Bounds on the magnetization curve of the spin-1/2 Heisenberg antiferromagnet on the bilayer kagome lattice, J = (1/2, 1)

Spins 1/2 sit on the infinite bilayer kagome lattice. Its 2D cell has six sites (A1 to A6), and A2(0,1) is A2 shifted by (0,1) cells. Each cell's 15 bonds form two symmetry classes:
class 1, J₁ = 1/2: A1–A2, A1–A2(0,1), A1–A3, A1–A3(−1,1), A2–A3, A2–A3(−1,0), A4–A5, A4–A5(−1,1), A4–A6, A4–A6(0,1), A5–A6, A5–A6(1,0) (in a layer, making separate nets)
class 2, J₂ = 1: A1–A4, A2–A6, A3–A5 (rungs, making dimers)
H = Σ J Sᵢ·Sⱼ − h Σ Sᶻᵢ counts each bond once, with ħ = 1. Bound the ground-state energy per site e at every h ≥ 0, and the field h* at which all spins become polarized.

Decimal bounds and ranges are rounded outwards (lower ends down, upper ends up). Gaps come from the rounded bounds.

Let c₁, c₂ be the mean of ⟨S·S⟩ over each class, and m that of ⟨Sᶻ⟩. Then e = c₁ + (1/2)c₂ − hm. A piece with total spin T has Tᶻ ≤ T, so any rising line under its levels, plotted against T, is an operator inequality in Tᶻ. Averaged over the piece's symmetry copies, it holds for these means in any state. S₁, S₂, … are a piece's spins as listed, and a sum of spins shares its letter with its quantum number.

The bond A1–A2 has levels −3/4, 1/4 at T = 0, 1, so c₁ ≥ max[−3/4, 2m − 3/4].
The bond A1–A4 likewise gives c₂ ≥ max[−3/4, 2m − 3/4].
(a) On the triangle {A1, A2, A3}, T = S₁+S₂+S₃ gives S₁·S₂ + S₁·S₃ + S₂·S₃ = (1/2)T(T+1) − 9/8. Its lowest level for each T is −3/4, 3/4 at T = 1/2, 3/2, and Tᶻ averages to 3m. So
  3c₁ ≥ max[−3/4, (9/2)m − 3/2].
(b) On the tailed triangle {A1, A4, A2, A3}, K = S₃+S₄, L = S₂+K and T = S₁+L give 2S₁·L + S₃·S₄ = T(T+1) − L(L+1) + (1/2)K(K+1) − 3/2. Its lowest level for each T is −9/4, −9/4, 7/4 at T = 0, 1, 2, and Tᶻ averages to 4m. So
  5c₁ + 2c₂ ≥ max[−9/4, 16m − 25/4].

Minimizing e under these, with c₁ ≤ 1/4, c₂ ≤ 1/4 and |m| ≤ 1/2, gives a broken line:
h | optimal c₁, c₂ | optimal m | e ≥
0 to 1/5 | −3/20, −3/4 | 0 | −21/40
1/5 to 1 | −1/4, −1/2 | 1/8 | −1/2 − (1/8)h
1 to 5/2 | −1/4, −5/12 | 1/6 | −11/24 − (1/6)h
above 5/2 | 1/4, 1/4 | 1/2 | 3/8 − (1/2)h
As e is concave in h, and its slope is at least −1/2, only the corners need proof, each by a positive combination of the inequalities:
  h = 0: e = (1/10)c₂ + (1/5)(5c₁ + 2c₂) ≥ −3/40 − 9/20 = −21/40
  h = 1/5: e = (1/10)(c₂ − 2m) + (1/5)(5c₁ + 2c₂) ≥ −3/40 − 9/20 = −21/40
  h = 1: e = (1/2)(c₂ − 2m) + c₁ ≥ −3/8 − 1/4 = −5/8
  h = 5/2: e = (1/2)(c₂ − 2m) + (1/2)(2c₁ − 3m) ≥ −3/8 − 1/2 = −7/8

Trial states give upper bounds. In the cone state the spins have azimuth 0° at A1, 120° at A2, 240° at A3, 180° at A4, 60° at A5, 300° at A6 in every cell, and one polar angle θ. So e ≤ −(1/4) sin²θ + (3/8) cos²θ − (1/2)h cos θ, which is least at cos θ = (2/5)h, up to 1.
State 1 has each class-2 bond at its lowest level with T = Tᶻ = 0: c₁ = 0, c₂ = −3/4 and m = 0, so e ≤ −3/8.
State 2 has all spins up: c₁ = 1/4, c₂ = 1/4 and m = 1/2, so e ≤ 3/8 − (1/2)h.

The pieces are added one at a time below. Gaps are relative to 0.375, the size of the trial energy at h = 0. The last column is what the inequalities allow once e is at most the trial energy, before that is rounded.
h | e ≥ from bonds | with (a) | with (b) | e ≤ | gap | m over its saturated value
0 | −1.125 | −0.625 | −0.525 | −0.375 (state 1) | 40% | ≤ 0.40
0.5 | −1.125 | −0.625 | −0.563 | −0.375 (state 1) | 50% | ≤ 0.50
1 | −1.125 | −0.625 | −0.625 | −0.375 (state 1) | 67% | ≤ 0.67
1.5 | −1.125 | −0.709 | −0.709 | −0.475 (cone) | 62% | ≤ 0.80
2 | −1.125 | −0.792 | −0.792 | −0.650 (cone) | 38% | 0.13 to 0.90

Above h = 5/2 the lower bound equals the polarized state's energy, so h* ≤ 5/2 = 2.5. The cone is lower than that state up to h = 5/2. So h* = 5/2 exactly.